Weighted cluster bounds for the Hubbard model of poly(1,4-fulvenylene ethynylene)

An infinite chain of C8H4 units is modelled by one π orbital on each of the sites A, B, C, D, E, F, G, L (carbon). Each cell's bonds, with the far end's cell offset in brackets, are of six types:
  α: G–L, with t = 3
  β: A–B, C–D, with t = 2.6
  γ: E–F, with t = 2.6
  δ: A–E, D–E, with t = 2.2
  ζ: B–C, with t = 2.2
  θ: D–G, L–A(1), with t = 2.2
Coordination numbers are 3 for A, D and E, 2 for B, C, G and L, and 1 for F.

  H = −Σ_bonds t T_ij + Σ_sites (U/2) q_i²,

with T_ij = Σ_σ (c†_iσ c_jσ + h.c.) and q_i = n_i − 1. Here U = 5. Energies are in eV. There is n = 1 electron per site, and e is the ground-state energy per site. How well do clusters of 2 to 7 sites, and stars, bound e from below?

Bounds are rounded outwards (lower ones down, upper ones up), and levels are rounded down unless marked “about”. Unless stated otherwise, gaps and percentages come from the printed numbers.

Single bonds. Sharing each site's terms equally among its bonds writes H as a sum of two-site operators h.
  α, 1 per cell (1 = G, 2 = L): h = −3 T_12 + 1.25(q_1² + q_2²). Its lowest level, with two electrons, is 1.25 − 0.25√601 ≥ −4.8789.
  β, 2 per cell (1 = A, 2 = B): h = −2.6 T_12 + (5/6) q_1² + 1.25 q_2². Its lowest level, with two electrons, is −4.2617.
  γ, 1 per cell (1 = E, 2 = F): h = −2.6 T_12 + (5/6) q_1² + 2.5 q_2². Its lowest level, with two electrons, is −3.7939.
  δ, 2 per cell (1 = A, 2 = E): h = −2.2 T_12 + (5/6)(q_1² + q_2²). Its lowest level, with two electrons, is −3.6449.
  ζ, 1 per cell (1 = B, 2 = C): h = −2.2 T_12 + 1.25(q_1² + q_2²). Its lowest level, with two electrons, is −3.3242.
  θ, 2 per cell (1 = D, 2 = G): h = −2.2 T_12 + (5/6) q_1² + 1.25 q_2². Its lowest level, with two electrons, is −3.4800.
The minima add, so e ≥ [−4.8789 + 2 × (−4.2617) − 3.7939 + 2 × (−3.6449) − 3.3242 + 2 × (−3.48)]/8 ≥ −4.3463.

Stars. Give each site its own terms and half of each of its bonds. Its neighbours then enter through a single orbital 2, with hopping ½√(Σt²).
  A and D: Σt² = 2.6² + 2 × 2.2², so h = −√4.11 T_12 + 2.5 q_1², with lowest level −2.9930 at N = 2.
  B and C: Σt² = 2.6² + 2.2², so h = −√2.9 T_12 + 2.5 q_1², with lowest level 1.25 − 0.45√65 ≥ −2.3781 at N = 2.
  E: Σt² = 2.6² + 2 × 2.2², so h = −√4.11 T_12 + 2.5 q_1², with lowest level −2.9930 at N = 2.
  F: Σt² = 2.6², so h = −1.3 T_12 + 2.5 q_1², with lowest level −1.6349 at N = 2.
  G and L: Σt² = 3² + 2.2², so h = −√3.46 T_12 + 2.5 q_1², with lowest level −2.6747 at N = 2.
So e ≥ [2 × (−2.9930) + 2 × (−2.3781) − 2.9930 − 1.6349 + 2 × (−2.6747)]/8 ≥ −2.5900.

Upper bounds come from trial states. Uncorrelated sites, filled at random so as to minimize just the on-site terms, have energy 0. A Hartree–Fock state (local spins up to 0.12, hardly any net spin) gives e ≤ −2.0116. Matrix-product states of bond dimension 16, 40 and 100 give e ≤ −2.1628, −2.1949 and −2.1978. A gap is the distance from a lower bound to −2.1978, relative to the energy 2.1978 gained over the uncorrelated sites.

Anderson's clusters. Averaging a ground state over the lattice's symmetries keeps its energy and gives equivalent terms equal means. The equivalent sites are A ~ D, B ~ C and G ~ L. So if a cluster operator h has the same total coefficient, for each type of term, as one cell of H − μ Σ q_i, then 8e = ⟨h⟩, which is at least the lowest level λ of h over all sectors of particle number and Sᶻ. Each bound has its own best μ, and a cluster's means refer to a mixture of the lowest states of h with the right density. Several clusters (I, II, …) may share h, and then their λ add. In equal sharing, each of them counts once for every symmetric copy that it has per cell. The table gives the lower bound on e when each total is shared equally, and when the shares are optimized. Sites are named by position, so B1 is site B of cell 1.
row | sites | shape | bonds | largest sector | equal weights | optimized | gap | seconds
(a) | D0 G0 L0; A0 B0 E0; A0 E0 F0; A0 B0 C0 | path; path; path; path | 1α 1θ; 1β 1δ; 1γ 1δ; 1β 1ζ | 9 | −2.9922 | −2.8396 | 29% | 0.2
(b) | D0 G0 L0; A0 B0 C0; A0 E0 F0 | path; path; path | 1α 1θ; 1β 1ζ; 1γ 1δ | 9 | −3.1761 | −3.0194 | 37% | 0.1
(c) | C0 D0 E0 G0; A0 D0 E0 F0; C0 D0 G0 L0; A0 B0 C0 D0 | star; star; path; path | 1β 1δ 1θ; 1γ 2δ; 1α 1β 1θ; 2β 1ζ | 36 | −2.7630 | −2.4970 | 14% | 0.7
(d) | C0 D0 E0 G0; A0 D0 E0 F0; A0 B0 C0 D0; D0 G0 L0 A1 | star; star; path; path | 1β 1δ 1θ; 1γ 2δ; 2β 1ζ; 1α 2θ | 36 | −2.6931 | −2.4911 | 13% | 0.5
(e) | C0 D0 E0 G0 L0; A0 B0 C0 E0 F0; A0 B0 C0 D0 E0 | tree; path; 5-ring | 1α 1β 1δ 1θ; 1β 1γ 1δ 1ζ; 2β 2δ 1ζ | 100 | −2.6062 | −2.4848 | 13% | 0.9
(f) | C0 D0 E0 F0 G0 L0; A0 B0 C0 D0 E0 F0 | tree; 5-ring, one dangling site | 1α 1β 1γ 1δ 1θ; 2β 1γ 2δ 1ζ | 400 | −2.4796 | −2.4152 | 9.9% | 0.9
(g) | B0 C0 D0 E0 G0 L0; A0 B0 C0 D0 E0 F0 | tree; 5-ring, one dangling site | 1α 1β 1δ 1ζ 1θ; 2β 1γ 2δ 1ζ | 400 | −2.5890 | −2.3819 | 8.4% | 0.9
(h) | B0 C0 D0 E0 F0 G0 L0; A0 B0 C0 D0 E0 G0 L0 | tree; 5-ring, two dangling sites | 1α 1β 1γ 1δ 1ζ 1θ; 1α 2β 2δ 1ζ 1θ | 1225 | −2.4634 | −2.3561 | 7.2% | 4
(i) | B0 C0 D0 E0 F0 G0 L0; A0 B0 C0 D0 E0 F0 G0 | tree; 5-ring, two dangling sites | 1α 1β 1γ 1δ 1ζ 1θ; 2β 1γ 2δ 1ζ 1θ | 1225 | −2.4786 | −2.3348 | 6.2% | 5
Optimized, (f) with 6 sites beats every equal-weight row.

Number the sites as listed, from 1. Row (b) has bonds α 23, θ 12 in I, β 12, ζ 23 in II and γ 23, δ 12 in III. In its certificate, at μ = 0, h is the sum over rows of the coefficient times the average of the operators.
operators | equal share | mean at equal shares (uncertified) | optimized coefficient, rounded
q_i² on A and D, total 5:
  I: q_1² | 1/3 | 0.37 | 1.25
  II: q_1² | 1/3 | 0.40 | 1.79
  III: q_1² | 1/3 | 0.38 | 1.96
q_i² on B and C, total 5:
  II: q_2² | 1/2 | 0.41 | 5.05
  II: q_3² | 1/2 | 0.07 | −0.05
q_i² on G and L, total 5:
  I: q_2² | 1/2 | 0.41 | 5.23
  I: q_3² | 1/2 | 0.16 | −0.23
The terms that leave no choice add −3 T_23 − 4.4 T_12 on I; −5.2 T_12 − 2.2 T_23 on II; −2.6 T_23 − 4.4 T_12 + 2.5 q_2² + 2.5 q_3² on III.
With 0, 1, 2, … electrons the lowest levels are about 6.25, −2.54, −7.946, −7.946, −7.946, −2.54, 6.25 on I; 6.79, −2.42, −8.363, −8.362, −8.363, −2.42, 6.79 on II; 6.96, −0.46, −6.33, −7.847, −6.33, −0.46, 6.96 on III. The proved minima give e ≥ [−7.9458 − 8.3628 − 7.8470]/8 ≥ −3.0195. A separate certificate, not shown, has less rounded coefficients, and its own minima over all particle numbers give −3.0194. Equal weights let ⟨q_2²⟩ in II exceed ⟨q_3²⟩ in II by 0.34, and the optimum brings both to about 0.36.

Reweighting (b) gains 0.1567, or 16% of its gap at equal weights. By the unrounded bounds of separate runs, reweighting only q_i² gives over 99% of that gain and only q_i gives under 1%.

The gap 0.8216 of (b) splits among the terms of H by the difference of their uncertified means:
term | coefficient per site | mean in the bound | in the best trial state | part of the gap
T_ij on α bonds | −0.375 | 1.1046 | 1.6125 | −0.1905
T_ij on β bonds | −0.65 | 1.7751 | 1.4694 | 0.1987
T_ij on γ bonds | −0.325 | 0.8063 | 1.6206 | −0.2646
T_ij on δ bonds | −0.55 | 1.7683 | 0.6363 | 0.6226
T_ij on ζ bonds | −0.275 | 0.7328 | 0.8314 | −0.0271
T_ij on θ bonds | −0.55 | 1.5764 | 0.7324 | 0.4642
q_i² on A and D | 0.625 | 0.3684 | 0.3639 | −0.0028
q_i² on B and C | 0.625 | 0.3642 | 0.3443 | −0.0124
q_i² on E | 0.3125 | 0.3978 | 0.3527 | −0.0141
q_i² on F | 0.3125 | 0.1253 | 0.3103 | 0.0578
q_i² on G and L | 0.625 | 0.3688 | 0.3525 | −0.0102

Result: −2.3348 ≤ e ≤ −2.1978 eV, a gap of 6.2%. The lower bound comes from row (i), by a separate certificate that is not shown. The best mean-field energy found, −2.0116, is too high by 0.1862 to 0.3232.